Onsager's bound for 85 line charges in an anisotropic harmonic trap

85 classical line charges (or point vortices) move in a plane: 40 of kind A (charge q = 1), 30 of kind B (charge q = 2) and 15 of kind C (charge q = 3). A pair at distance r has the energy −qq′ ln r, and the trap gives each particle q(x² + 16y²)/2. Enclose the lowest energy E₀.

Bounds are rounded outwards (lower ones down, upper ones up). Gaps come from the printed bounds.

Onsager's idea is to smear each charge over a disc of radius a. By Newton's theorem that can only lower the repulsions, and it adds the self-energy q²(1/8 − ½ ln a). The result is a charged fluid, whose energy is convex in its density, so it can't lie below the fluid's equilibrium.

The fluid. A uniform ellipse with charge Q = 145 and semi-axes X, Y has the inner field 2Q(x/X, y/Y)/(X + Y). To cancel the trap it needs X(X + Y) = 290 and Y(X + Y) = 145/8. So (X + Y)² = 2465/8, X = 16.5209 and Y = 1.0326. Its energy is Q²[3/8 − ½ ln((X + Y)/2)] = 21025[3/8 − ¼ ln(2465/32)] = −14949.89.

Smearing also raises a particle's trap energy by (17/8)qa². The two costs are least at a² = (2/17)q, when the disc has the fluid's density, and then total q²(3/8 − ½ ln a). The table uses the unrounded a.
kind | a | cost each | cost in all
A | 0.343 | 0.91002 | 36.40
B | 0.4851 | 2.94692 | 88.41
C | 0.5941 | 5.71827 | 85.77
Subtracting 210.58 gives E₀ ≥ −15160.47.

The best of 300 numerical descents gives −15160.47 ≤ E₀ ≤ −15158.47. Smearing adds 8.676 to each of its second moments Σqx², which the table compares with the fluid's.
axis | fluid's edge | farthest particle | fluid's moment | crystal's | smeared crystal's
x | 16.52 | 15.68 | 9894 | 9882 | 9891
y | 1.03 | 0.81 | 38.65 | 30.18 | 38.86

Overlapping discs account for 8.4% of the gap (uncertified, from unrounded values): 22 AA pairs within 0.69, the closest at 0.57 (0.5%); 48 AB pairs within 0.83, the closest at 0.66 (3.1%); 20 AC pairs within 0.94, the closest at 0.76 (1.9%); 19 BB pairs within 0.97, the closest at 0.83 (0.9%); 17 BC pairs within 1.08, the closest at 0.95 (0.9%) and 7 CC pairs within 1.19, the closest at 1.01 (1.1%). The rest is the smeared crystal's energy above the fluid's. Relative to Σq² = 295, the gap is 0.68%. Other shapes, each at its best size, do no better:
smearing | lower bound | gap
hollow rings | −15174.8 | 5.5%
Gaussian clouds | −15166.17 | 2.6%
discs of one radius, 0.489 | −15165.96 | 2.5%